An image state above a dielectric film in a pressing field

A film of thickness d = 10 and permittivity 11/9 lies on a metal, so v = 0.025/z + 0.2475Σ (−0.1)ⁿ⁻¹/(z + 10n) over n ≥ 1. In atomic units H = −½ d²/dz² + V on the continuum z > 0, with a hard wall at 0 and V = −v + 0.0002z. Enclose E, the third level.

Bounds are rounded outwards (lower ones down, upper ones up), and coefficients so as to raise the parabola. Gaps and percentages come from the printed numbers.

Near 0, v ≈ 0.025/z + 0.02359, and far out v ≈ 0.25/z − (45/22)/z². Since V ≥ −0.25/z, the Coulomb level with two nodes, n = 3, gives E ≥ −0.25²/(2·3²) = −1/288. V is concave in z², so it lies below the parabola −0.001769 + 0.000003004z² that touches at z = 47. Its frequency is ω = √0.000006008, so E ≤ −0.001769 + 5.5ω ≤ 0.011713.

Some values, each from the unrounded v:
z | z·v | V | parabola
1 | 0.0464 | −0.0462 | −0.00177
4 | 0.0919 | −0.0222 | −0.00172
10 | 0.141 | −0.0121 | −0.00147
20 | 0.179 | −0.00493 | −5.67e-4
30 | 0.197 | −5.64e-4 | 9.35e-4
40 | 0.208 | 0.00280 | 0.00304
60 | 0.220 | 0.00833 | 0.00905
100 | 0.231 | 0.0177 | 0.0283
200 | 0.240 | 0.0388 | 0.118

Temple's E ≥ ⟨H⟩ − variance/(ρ − ⟨H⟩) needs a floor ρ under all but three levels. Counting nodes in a staircase below V gives ρ = 0.01307.

Lehmann's and Ritz's bounds from z (1 + (α − 0.025)z)exp(−αz), with a geometric sequence of α chosen afresh in each row. The moments (uncertified) are Ritz's, and the variance is that of the mixture with the highest Temple bound. Gaps are relative to the last ⟨v⟩.
functions | first α | ratio | ⟨z⟩ | ⟨v⟩ | variance | lower | upper | gap/⟨v⟩ | seconds, given the α
3 | 0.089 | 1.2 | 49.2 | 0.00623 | 1.0e-5 | 0.0067 | 0.0098 | 0.49 | 0.03
4 | 0.1 | 1.2 | 48.6 | 0.00584 | 2.3e-6 | 0.00869 | 0.00930 | 0.097 | 0.03
5 | 0.08 | 1.2 | 44.4 | 0.00623 | 1.3e-6 | 0.00879 | 0.00904 | 0.040 | 0.03
7 | 0.09 | 1.2 | 43.5 | 0.00628 | 3.5e-7 | 0.008946 | 0.008977 | 0.0049 | 0.04
10 | 0.08 | 1.2 | 43.1 | 0.00629 | 2.7e-8 | 0.0089584 | 0.0089602 | 2.9e-4 | 0.05
14 | 0.09 | 1.2 | 43.1 | 0.00629 | 1.3e-9 | 0.00895939 | 0.00895967 | 4.5e-5 | 0.07
19 | 0.04 | 1.2 | 43.1 | 0.00629 | 3.3e-11 | 0.0089596329 | 0.0089596407 | 1.2e-6 | 0.09

So 0.0089596329 ≤ E ≤ 0.0089596407. Half of the variance comes from z < 6.0 with three functions, and from z < 57 with 19. Relative to ⟨v⟩, the earlier lower bound falls short of the best upper one by 198% (Coulomb).

Varying the pressing field:
the pressing field | parabola | lower | upper
0.00007 | 0.004708 | 0.0026970 | 0.0026972
0.00014 | 0.008718 | 0.0062592 | 0.0062594
0.0002 | 0.011713 | 0.0089596 | 0.0089597
0.00028 | 0.015333 | 0.0122479 | 0.0122481
0.00056 | 0.02615 | 0.0221612 | 0.0221617